Quantum free energy of a sextic well with a negative quartic term at T = 1/4

With ħ and Boltzmann's constant 1, H = p²/2 + V on the whole line, and V = (1/2)x⁶ − (3/2)x⁴. Bound F = −T ln Z, where Z = tr e^(−H/T).

Bounds are rounded outwards (lower ones down, upper ones up), and the gaps between them come from the printed numbers, unless stated otherwise.

Take a Gaussian state centred at 29/30 with variances 1/6 in x and 3/2 in p. By Wick, ⟨x⁶⟩ ≈ 4.2364 and ⟨x⁴⟩ ≈ 1.89096, so ⟨H⟩ ≈ 0.7500 + 2.1182 − 2.8364 ≈ 0.0318. The variances' product is (n + ½)² = 1/4, and that Bose occupation n gives the entropy S = (n + 1)ln(n + 1) − n ln n = 0. Any state has ⟨H⟩ − TS ≥ F (Gibbs–Bogoliubov), so F ≤ 0.0318.

Oscillator states |n⟩ of frequency 74/25 about 24/25 have ⟨H⟩ ≈ 0.048199n³ + 0.99884n² + 1.8528n + 0.031729, whose lowest values are 0.032, 2.932, 8.118, 15.881, 26.509. By Peierls's inequality their Boltzmann factors sum to at most Z, so all those with n ≤ 39 together give F ≤ 0.0318.

From below, V = (243/3200)x² − 137781/64000 + P with P = ((1/2)x² + 21/40)(x² − 81/40)² ≥ 0. Dropping P lowers every level, and leaves a harmonic well with floor −2.15283 and ω² = 243/1600. The floor plus T ln(2 sinh(ω/2T)), about −2.15283 + 0.13581, gives F ≥ −2.0171.

Golden–Thompson, tr e^(A+B) ≤ tr e^A e^B, puts F above its classical value: Z ≤ √(T/2π) ∫e^(−V/T). The first factor is 0.19947, and interval arithmetic puts the integral at most 1593.4, so F ≥ −1.4404. Keeping ω²x²/2 with the kinetic energy, for ω = 1/3, Mehler's kernel gives Z ≤ √(ω/(2π sinh(ω/T))) ∫exp((κx² − V)/T) with κ = ω²/2 − Tω tanh(ω/2T) ≈ 0.006990. The first factor is 0.17337, and with κ unrounded the integral is at most 1681.6, so F ≥ −1.4188.

Jensen's inequality for paths about their centroid (Feynman–Hibbs) smears V with variance 1/(12T) = 1/3 into (1/2)x⁶ + x⁴ − (1/2)x² − 2/9. The same formula then bounds Z from below, with an integral of at least 4.237, so F ≤ 0.0421. Binding paths to their centroid with frequency ω = 14/5 (Feynman–Kleinert) cuts the variance to v = (T/ω²)(u coth u − 1) ≈ 0.1467, where u = ω/2T, and adds T ln(sinh u/u) − ω²v/2 ≈ 0.221. The potential is then about 0.5x⁶ − 0.3998x⁴ − 0.8361x² + 0.1478. Unrounded, it gives an integral of at least 9.876, so F ≤ −0.1695.

Another split, picked for its gap in a larger basis, is V = (7/6)x² − 245/54 + P with P = ((1/2)x² + 5/6)(x² − 7/3)². Now keep P, and let Π project on the harmonic well's lowest states. The levels of ΠHΠ bound F from above. Replacing P by the smaller PΠ(ΠPΠ)⁻¹ΠP (Bazley–Fox) bounds it from below, and changes only finitely many harmonic levels, so the rest sum exactly. Gaps are relative to the estimated mean energy above V's minimum, Δ ≈ 1.74.
states | F ≥ | F ≤ | gap/Δ | time
2 | −1.099 | 0.119 | 70% | <0.01 s
4 | −0.863 | −0.121 | 43% | <0.01 s
6 | −0.490 | −0.266 | 13% | <0.01 s
8 | −0.428 | −0.290 | 7.9% | <0.01 s
12 | −0.396 | −0.365 | 1.8% | <0.01 s
16 | −0.3831 | −0.3732 | 0.57% | <0.01 s
24 | −0.37977 | −0.37888 | 0.051% | <0.01 s
32 | −0.379492 | −0.379398 | 0.0054% | <0.01 s
With 16 states the first levels lie in [−0.334, −0.324], [0.04, 0.06], [1.69, 1.74], [3.77, 3.85], [6.10, 6.38]. With the first split, 12 states would leave an unrounded gap of 70% of Δ.

These are the bounds on F over a range of temperatures, with each simple method's parameters chosen anew.
T | harmonic: F ≥ | classical: F ≥ | Mehler: F ≥ | 32 states | Gaussian: F ≤ | Peierls: F ≤ | Hibbs: F ≤ | Kleinert: F ≤
1 | −2.841 | −1.384 | −1.359 | [−0.935, −0.934] | −0.250 | −0.420 | −0.843 | −0.876
1/2 | −2.235 | −1.269 | −1.245 | [−0.528, −0.527] | −0.0001 | −0.058 | −0.285 | −0.396
1/4 | −2.018 | −1.441 | −1.419 | [−0.380, −0.379] | 0.032 | 0.032 | 0.043 | −0.169
1/8 | −1.953 | −1.631 | −1.607 | [−0.337, −0.335] | 0.032 | 0.032 | 0.615 | −0.061
1/16 | −1.939 | −1.772 | −1.744 | [−0.331, −0.330] | 0.032 | 0.032 | 10.077 | −0.013